Entropy of a four-state model with anisotropic exclusions on the square lattice

Each site of the infinite square lattice is in one of the states a, b, c, d. Neighbours along x may not form the pairs ac, ad, bb, bd or cc, and neighbours along y may not form the pairs ac, cd or dd, in either order. All allowed configurations have weight 1. Bound κ = lim Z^(1/N), where Z sums these weights on a rectangle of N sites with free boundaries. The entropy per site is ln κ.

Bounds are rounded outwards (lower ones down, upper ones up). Gaps and percentages come from the printed numbers.

Let λₙ and μₙ be the growth factors of Z per row on an open strip and on a cylinder, with rows of n sites along y. Building Z column by column instead uses a matrix S that is symmetric, because the weights are mirror symmetric. Rayleigh's principle for S, with half of a strip as trial vector, gives κ^(n−m) ≥ λₙ/λₘ for odd m < n, and tr Sⁿ gives κⁿ ≤ μₙ for even n (Calkin–Wilf).

Each growth factor is the top eigenvalue of a transfer matrix T. Rows equivalent under spatial symmetry form one class. Entry (i, j) sums the weights of all rows of class j that can follow one of class i. Rows that are forbidden, or that nothing can follow, are left out.

Strip of 1, on a, b, c, d: T = [1 1 0 0; 1 0 1 0; 0 1 0 1; 0 0 1 1], so λ₁ = 2.
Strip of 2, on aa, ab, ad, bb, bc, bd, cc: T = [1 2 0 1 0 0 0; 1 1 0 0 1 0 0; 0 0 1 0 1 1 0; 1 0 0 0 0 0 1; 0 1 1 0 1 0 0; 0 0 1 0 0 0 1; 0 0 0 1 0 2 0] maps (16, 13, 7, 7, 10, 4, 5) to (49, 39, 21, 21, 30, 12, 15), so 39/13 ≤ λ₂ ≤ 49/16. Numerically, λ₂ ≈ 3.0164. Closing it changes nothing, so μ₂ = λ₂.
Cylinder of 3, on aaa, aab, aad, abb, abd, bbb, bbc, bbd, bcc, ccc: T = [1 3 0 3 0 1 0 0 0 0; 1 2 0 1 0 0 1 0 0 0; 0 0 1 0 2 0 1 1 0 0; 1 1 0 0 0 0 0 0 1 0; 0 0 1 0 1 0 0 0 1 0; 1 0 0 0 0 0 0 0 0 1; 0 1 1 0 0 0 0 0 1 0; 0 0 1 0 0 0 0 0 0 1; 0 0 0 1 2 0 1 0 0 0; 0 0 0 0 0 1 0 3 0 0] maps (286, 189, 37, 118, 26, 70, 62, 14, 52, 25) to (1277, 844, 165, 527, 115, 311, 278, 62, 232, 112), so 115/26 ≤ μ₃ ≤ 278/62. Numerically, μ₃ ≈ 4.4650.

Each eigenvalue lies between a Rayleigh quotient and the largest ratio (Tv)ᵢ/vᵢ of a positive vector (Collatz–Wielandt), and what follows uses those enclosures unrounded, or the exact values. The table takes the best m, and gives the least gap so far in ln κ over the entropy, Δ ≈ 0.496 per site. The time at n = 5 includes finding μ₅.
n | m | κ ≥ | κ ≤ | gap/Δ | time
2 | 1 | 1.5082 | 1.7368 | 28% | <0.01 s
3 | 1 | 1.5680 | – | 21% | <0.01 s
4 | 3 | 1.6298 | 1.6459 | 2.0% | 0.01 s
5 | 3 | 1.6336 | – | 1.5% | 0.03 s
6 | 5 | 1.6396 | 1.6419 | 0.28% | 0.1 s
7 | 5 | 1.6402 | – | 0.21% | 0.1 s
8 | 7 | 1.641193 | 1.641533 | 0.042% | 3 s
9 | 7 | 1.64128 | – | 0.031% | 3 s

The trial vector may also weight the states a, b, c, d along each side of the strip: (2, 2, 1, 2) lifts √(λ₃/λ₁) from 1.5680 to 1.6395, and (2, 2, 1, 2) lifts √(λ₅/λ₃) from 1.633629 to 1.641433. Strips and cylinders with rows along x give 1.612 ≤ κ ≤ 1.668 up to n = 6.

Altogether 1.641433 ≤ κ ≤ 1.641533, so 0.495569 ≤ ln κ ≤ 0.495631. Averaging each interaction independently, like Pauling, gives κ ≈ 4 × 11/16 × 1/2 = 1.3750, whose logarithm lies 36% of Δ below the lower bound.